Bottom of the lowest band, from local energies, in a tetragonal lattice with space group P4̄c2

A particle in the infinite continuum has H = −∇² + V, where

V = 0.8 C₁ + C₂ − 0.8 C₃
C₁ = cos x + cos y
C₂ = sin x sin y sin z
C₃ = cos x sin 2z − cos y sin 2z

The coordinates are the phases bᵢ·r of the cell's reciprocal basis, so ∇² = ∂x² + ∂y² + 0.75∂z², with energies in units of ħ²b₁²/2m. Reciprocal vectors G = (h, j, l) have integer entries, and |G|² = h² + j² + 0.75l². Bound the least energy E₀, which is measured from V's mean.

Bounds are rounded outwards (lower ones down, upper ones up). Percentages come from the printed numbers.

Term by term V ≥ −(0.8×2 + 1×1 + 0.8×2) = −4.2, and subdividing the cell proves V ≥ v = −1.77. To improve on E₀ ≥ −1.77, write H = (∇ + ∇S)†·(∇ + ∇S) + ε, with S real and periodic. Here ε = V + ∇²S − |∇S|² is the local energy of exp(−S). The first term is nonnegative and annihilates exp(−S), so min ε ≤ E₀ ≤ max ε (Barta).

Build S from C₁, C₂ and C₃. Each symmetrized wave C below has −∇²C = tC, so its coefficient in ∇Cᵢ·∇Cⱼ is that in CᵢCⱼ times (tᵢ + tⱼ − t)/2.

wave | t | size at most
C₁ | 1 | 2
C₂ | 2.75 | 1
C₃ | 4 | 2
C₄ = cos x cos y | 2 | 1
C₅ = cos 2z | 3 | 1
C₆ = cos 2x + cos 2y | 4 | 2
C₇ = sin 2x sin y cos z − sin x sin 2y cos z | 5.75 | 2
C₈ = sin 2x sin y sin z + sin x sin 2y sin z | 5.75 | 2
C₉ = cos 2x cos 2z + cos 2y cos 2z | 7 | 2
C₁₀ = cos 2x sin 2z − cos 2y sin 2z | 7 | 2
C₁₁ = cos 2x cos 2y | 8 | 1
C₁₂ = cos 2x cos 2y cos 2z | 11 | 1
C₁₃ = sin 2x sin y cos 3z − sin x sin 2y cos 3z | 11.75 | 2
C₁₄ = cos 4z | 12 | 1
C₁₅ = cos x cos y cos 4z | 14 | 1
C₁₆ = cos 2x cos 4z + cos 2y cos 4z | 16 | 2

C₁² = 1 + 2 C₄ + (1/2) C₆, so |∇C₁|² = 1 − (1/2) C₆
C₁C₂ = (1/2) C₈, so ∇C₁·∇C₂ = −(1/2) C₈
C₁C₃ = (1/2) C₁₀, so ∇C₁·∇C₃ = −(1/2) C₁₀
C₂² = 1/8 − (1/8) C₅ − (1/8) C₆ + (1/8) C₉ + (1/8) C₁₁ − (1/8) C₁₂, so |∇C₂|² = 11/32 − (5/32) C₅ − (3/32) C₆ − (3/32) C₉ − (5/32) C₁₁ + (11/32) C₁₂
C₂C₃ = (1/4) C₇ − (1/4) C₁₃, so ∇C₂·∇C₃ = (1/8) C₇ + (5/8) C₁₃
C₃² = 1/2 − C₄ + (1/4) C₆ − (1/2) C₁₄ + C₁₅ − (1/4) C₁₆, so |∇C₃|² = 2 − 3 C₄ + (1/2) C₆ + C₁₄ − 3 C₁₅ + C₁₆

For S = s₁C₁ + s₂C₂ + s₃C₃, ε has mean −s₁² − 0.34375 s₂² − 2 s₃², and its terms include C₁ times 0.8 − s₁, C₂ times 1 − 2.75 s₂ and C₃ times −0.8 − 4 s₃.

The coefficients 0.8, 4/11 and −0.2 would make ∇²S cancel V. Tuned for a term-by-term estimate, S = 0.22 C₁ + 0.36 C₂ − 0.2 C₃ gives
ε = −0.17295 + 0.58 C₁ + 0.01 C₂ + 0.12 C₄ + 0.02025 C₅ + 0.01635 C₆ + 0.018 C₇ + 0.0792 C₈ + 0.01215 C₉ − 0.044 C₁₀ + 0.02025 C₁₁ − 0.04455 C₁₂ + 0.09 C₁₃ − 0.04 C₁₄ + 0.12 C₁₅ − 0.04 C₁₆.
The waves add up to at most 2.1345 in size, so E₀ ≥ −2.308, which is no better than v.

Tuned for the true minimum, S = 0.46 C₁ + 0.26 C₂ − 0.15 C₃ gives
ε = −0.2798375 + 0.34 C₁ + 0.285 C₂ − 0.2 C₃ + 0.0675 C₄ + 0.0105625 C₅ + 0.1008875 C₆ + 0.00975 C₇ + 0.1196 C₈ + 0.0063375 C₉ − 0.069 C₁₀ + 0.0105625 C₁₁ − 0.0232375 C₁₂ + 0.04875 C₁₃ − 0.0225 C₁₄ + 0.0675 C₁₅ − 0.0225 C₁₆.
Subdivision proves −0.768 ≤ ε ≤ 0.69 everywhere.

Since min ε is concave in S, it can be maximized numerically, and then proved by subdivision. The listed waves join S in order of their terms' sizes in the last ε above. The shortfall is measured from the upper end of −0.5905 ≤ E₀ ≤ −0.5904, which Ritz's method and a Schur complement give in 519 fully symmetric functions (the ground state is positive, so it has that symmetry).

waves in S | rounded coefficients of C₁, C₂, C₃ | E₀ ≥ | relative shortfall | time
C₁, C₂ and C₃ | 0.46, 0.26, −0.15 | −0.763 | 29% | 0.3 s
+ C₆, C₈ | 0.53, 0.27, −0.15 | −0.695 | 18% | 1.5 s
+ C₄, C₁₀, C₁₃ | 0.59, 0.32, −0.17 | −0.669 | 13% | 0.6 s
+ C₅, C₇, C₉, C₁₁, C₁₂, C₁₄, C₁₅, C₁₆ | 0.59, 0.31, −0.17 | −0.635 | 7.6% | 0.8 s
+ 16 more from the previous row's ε | 0.64, 0.33, −0.18 | −0.607 | 2.8% | 1.1 s

Add one wave to C₁, C₂ and C₃ and optimize again, for six of the 13 others. C₄ with a rounded coefficient of −0.053 gives E₀ ≥ −0.757 (removing 3.5% of the shortfall), C₆ with 0.020 gives −0.719 (25%) and C₈ with 0.011 gives −0.747 (9.3%). C₁₀, C₁₃ and C₁₅ each remove little or nothing.

Second-order perturbation theory gives −0.8²×1/1 − 1²×(1/8)/2.75 − 0.8²×(1/2)/4 ≈ −0.7655, which is provably too low, by about 30% of |E₀|.